Temple and Schur bounds for Fe₃ as a sulfide-bridged triangle

Sites 1, 2 are Fe³⁺ (s = 5/2); site 3 is Fe²⁺ (s = 2). H = Σ J Sᵢ·Sⱼ over 3 bonds (model values, cm⁻¹):
J = 450 on 1–2
J = 180 on 2–3
J = 120 on 1–3
Bound E(S), the lowest energy of total spin S, and find the ground state's spin.

Bounds are rounded outwards (lower ones down, upper ones up), and the terms of Schur's sum are rounded up. Errors and differences come from the printed numbers.

With S(…) summing spins, H is H₀ = 450 S₁·S₂ + 120 S(1,2)·S₃ plus V = 60 S₂·S₃. If S(1,2) has spin a, H₀ has Kambe's levels ε = 165 a(a+1) + 60 S(S+1) − 4297.5. Also 60 S₂·S₃ ≥ −60×2×(5/2 + 1) = −420.

By Weyl, a sector's nth level is at least its nth ε − 420; ρ is this bound for n = 2. Its first Kambe state has ⟨H⟩ = η ≥ E, where each bond of V adds J × projection factors × the dot product of the groups it joins. V's squared elements w to other states follow from 6j symbols, and only nonzero ones are listed. Temple gives E ≥ η − Σw/(ρ − η) if η < ρ. The Schur complement gives E ≥ L if L < ρ and Σ w/(ε − 420 − L) ≤ η − L.

S = 1, 3 multiplets: a = 1 at ε = −3847.5, 2 at −3187.5, 3 at −2197.5.
  η = −3847.5 + 60×(1/2)×(−3) = −3937.5, and ρ = −3607.5.
  To a = 2 at −3187.5: w = 60²×24/5 = 17280
  Temple: E ≥ −3937.5 − 17280/330 ≥ −3989.9.
  Schur: L = −3983.5 works, as 17280/376 ≤ 45.96 ≤ 46.

S = 2, 5 multiplets: a = 0 at ε = −3937.5, 1 at −3607.5, 2 at −2947.5, 3 at −1957.5, …
  η = −3937.5 + 0 = −3937.5, and ρ = −4027.5.
  To a = 1 at −3607.5: w = 60²×35/2 = 63000
  Temple fails, as η ≥ ρ.
  Schur: L = −4237.6 works, as 63000/210.1 ≤ 299.86 ≤ 300.1.

Diagonalization certifies −3965.307 ≤ E(1) ≤ −3965.306. Errors from that upper end, relative to η − E ≈ −3937.5 + 3965.306 = 27.806, with Schur and Ritz keeping the lowest Kambe states exactly:
  Weyl: ≥ −4267.5 (1087%)
  Temple: ≥ −3989.9 (88%)
  1 state: ≥ −3983.5 (65%), ≤ −3937.5 (100%)
  2 states: ≥ −3965.343 (0.13%), ≤ −3965.03 (0.99%)
Second-order perturbation theory, −3937.5 − 17280/660 ≈ −3963.7, is too high by 5.8% of η − E.

For other spins Weyl gives E(0) ≥ −3727.5 from a = 2, E(3) ≥ −3667.5 from a = 1, E(4) ≥ −2527.5 from a = 2, and no less for the rest. That leaves S = 1 and 2 open. With every sector diagonalized, E(2) ≤ −4089.83 and any other spin has E ≥ −3965.307, so 2 is lowest, by at least 124.523 cm⁻¹.